An electron and a repulsive charge in a three-quarter ball: hypervirial bounds

In effective atomic units, H = −½∇² + 1/r acts in the 3D continuum region r < 6, 0 < φ < 3π/2, with ψ = 0 at r = 6 and ψ = 0 on the flat part of the boundary. The wave function is regular at r = 0. Use moments of the density to locate E, the lowest level with the angular factor (sin θ)^(2/3) sin(2φ/3), and its force on the wall at r = R = 6, meaning −∂E/∂R at fixed potential. Levels are counted within that sector.

Bounds, including intermediate ones, are rounded outwards (lower ones down, upper ones up), and the e at which the search starts is rounded down. Gaps come from the printed numbers.

With r = 6x and e = 72E, u = r × (radial function) obeys −u″ + Qu = eu, where Q = (10/9)/x² + 12/x. Let ∫u² dx = 1 and w = u′(1)². For g(0) = 0, the commutator with g∂ + ∂g gives ⟨Dg⟩ = g(1)w, where Dg = ½g‴ + 2(e − Q)g′ − Q′g. So
  g = x: w = 2e − 12⟨1/x⟩
  g = x²: w = 4e⟨x⟩ − (20/9)⟨1/x⟩ − 36
  g = x³: w = 6e⟨x²⟩ − 13/9 − 60⟨x⟩
  g = x⁴: w = 8e⟨x³⟩ + (16/3)⟨x⟩ − 84⟨x²⟩
  g = x⁵: w = 10e⟨x⁴⟩ + (190/9)⟨x²⟩ − 108⟨x³⟩
  g = x⁶: w = 12e⟨x⁵⟩ + (440/9)⟨x³⟩ − 132⟨x⁴⟩
  g = x⁷: w = 14e⟨x⁶⟩ + (275/3)⟨x⁴⟩ − 156⟨x⁵⟩
  g = x⁸: w = 16e⟨x⁷⟩ + (1372/9)⟨x⁵⟩ − 180⟨x⁶⟩
If Dg > 0 inside and g(1) ≤ 0, the two sides have opposite signs, so no level has that e. Dg is linear in e, so checking two energies excludes all between. The windows below are placed knowing the levels, from local-energy bounds.

Since 1/r ≥ 1/6, and the lowest level without it is at least 0.2283, E ≥ 0.3949. The search therefore starts at e = 28.

g = 3x − 22x² + 80x³ − 142x⁴ + 115x⁵ − 34x⁶ has g(1) = 0 and
  x·Dg = e(6x − 88x² + 480x³ − 1136x⁴ + 1150x⁵ − 408x⁶) + 116/9 + (6088/9)x − (16672/3)x² + (129202/9)x³ − (126740/9)x⁴ + 4488x⁵.
At e = 28 that is 116/9 + (7600/9)x − (24064/3)x² + (250162/9)x³ − (413012/9)x⁴ + 36688x⁵ − 11424x⁶, which stays above 0.13 on 0 < x < 1, coming closest near x = 0.38.
At e = 34 that is 116/9 + (7924/9)x − (25648/3)x² + (276082/9)x³ − (474356/9)x⁴ + 43588x⁵ − 13872x⁶, which stays above 0.27 on 0 < x < 1, coming closest near x = 0.66.
This excludes 28 ≤ e ≤ 34.

g = 5x − 27x² + 48x³ + 134x⁴ − 713x⁵ + 1125x⁶ − 764x⁷ + 192x⁸ has g(1) = 0 and
  x·Dg = e(10x − 108x² + 288x³ + 1072x⁴ − 7130x⁵ + 13500x⁶ − 10696x⁷ + 3072x⁸) + (2708/3)x − (6496/3)x² − (236774/9)x³ + 132004x⁴ − (655600/3)x⁵ + (445360/3)x⁶ − 34560x⁷.
At e = 34 that is (3728/3)x − (17512/3)x² − (148646/9)x³ + 168452x⁴ − (1382860/3)x⁵ + (1822360/3)x⁶ − 398224x⁷ + 104448x⁸, which stays above 0.32x on 0 < x < 1, coming closest near x = 0.89.
At e = 36.5 that is (3803/3)x − (18322/3)x² − (142166/9)x³ + 171132x⁴ − (1436335/3)x⁵ + (1923610/3)x⁶ − 424964x⁷ + 112128x⁸, which stays above 0.42x on 0 < x < 1, coming closest near x = 0.68.
This excludes 34 ≤ e ≤ 36.5.

g = 5x − 77x² + 529x³ − 2055x⁴ + 4408x⁵ − 5105x⁶ + 2989x⁷ − 694x⁸ has g(1) = 0 and
  x·Dg = e(10x − 308x² + 3174x³ − 16440x⁴ + 44080x⁵ − 61260x⁶ + 41846x⁷ − 11104x⁸) + 1000/9 + (18071/9)x − 42700x² + (2391100/9)x³ − (6530776/9)x⁴ + (2843555/3)x⁵ − (5148724/9)x⁶ + 124920x⁷.
At e = 45 that is 1000/9 + (22121/9)x − 56560x² + (3676570/9)x³ − (13188976/9)x⁴ + (8794355/3)x⁵ − (29959024/9)x⁶ + 2007990x⁷ − 499680x⁸, which stays above 0.51 on 0 < x < 1, coming closest near x = 0.57.
At e = 60 that is 1000/9 + (23471/9)x − 61180x² + (4105060/9)x³ − (15408376/9)x⁴ + (10777955/3)x⁵ − (38229124/9)x⁶ + 2635680x⁷ − 666240x⁸, which stays above 0.31 on 0 < x < 1, coming closest near x = 0.38.
This excludes 45 ≤ e ≤ 60.

Local-energy bounds show that the lowest level is the only one between e = 36.5 and 45, with the next Δ ≈ 42.9 higher. For each degree of g, linear programs extend chains of excluded windows inwards from those two values until the steps become small, each aimed part of the way to the known level and checked exactly. On what is left, any g with g(1) = 1 puts w between the extremes of Dg.
degree | new windows | e ≥ | e ≤ | gap/Δ | w ≥ | w ≤ | seconds
4 | 0 | 36.5 | 45.0 | 0.20 | 16 | 69 | 0.06
6 | 0 | 36.5 | 45.0 | 0.20 | 50 | 68 | 0.09
8 | 8 | 37.1 | 39.4 | 0.054 | 53.4 | 57.8 | 0.2
10 | 14 | 38.32 | 38.54 | 0.0051 | 55.98 | 56.33 | 0.5
12 | 14 | 38.382 | 38.419 | 8.6e-4 | 56.05 | 56.17 | 0.6
14 | 14 | 38.4071 | 38.4096 | 5.8e-5 | 56.125 | 56.144 | 0.7
The best of these give 0.533431 ≤ E ≤ 0.533467, and the force w/(2R³) = w/432 lies between 0.129918 and 0.129963.

The eigenfunction has e ≈ 38.41, ⟨1/x⟩ ≈ 1.723, ⟨x⟩ ≈ 0.6247 and ⟨x²⟩ ≈ 0.4125 (uncertified), so the first relation reads w ≈ 76.82 − 20.68 ≈ 56.1.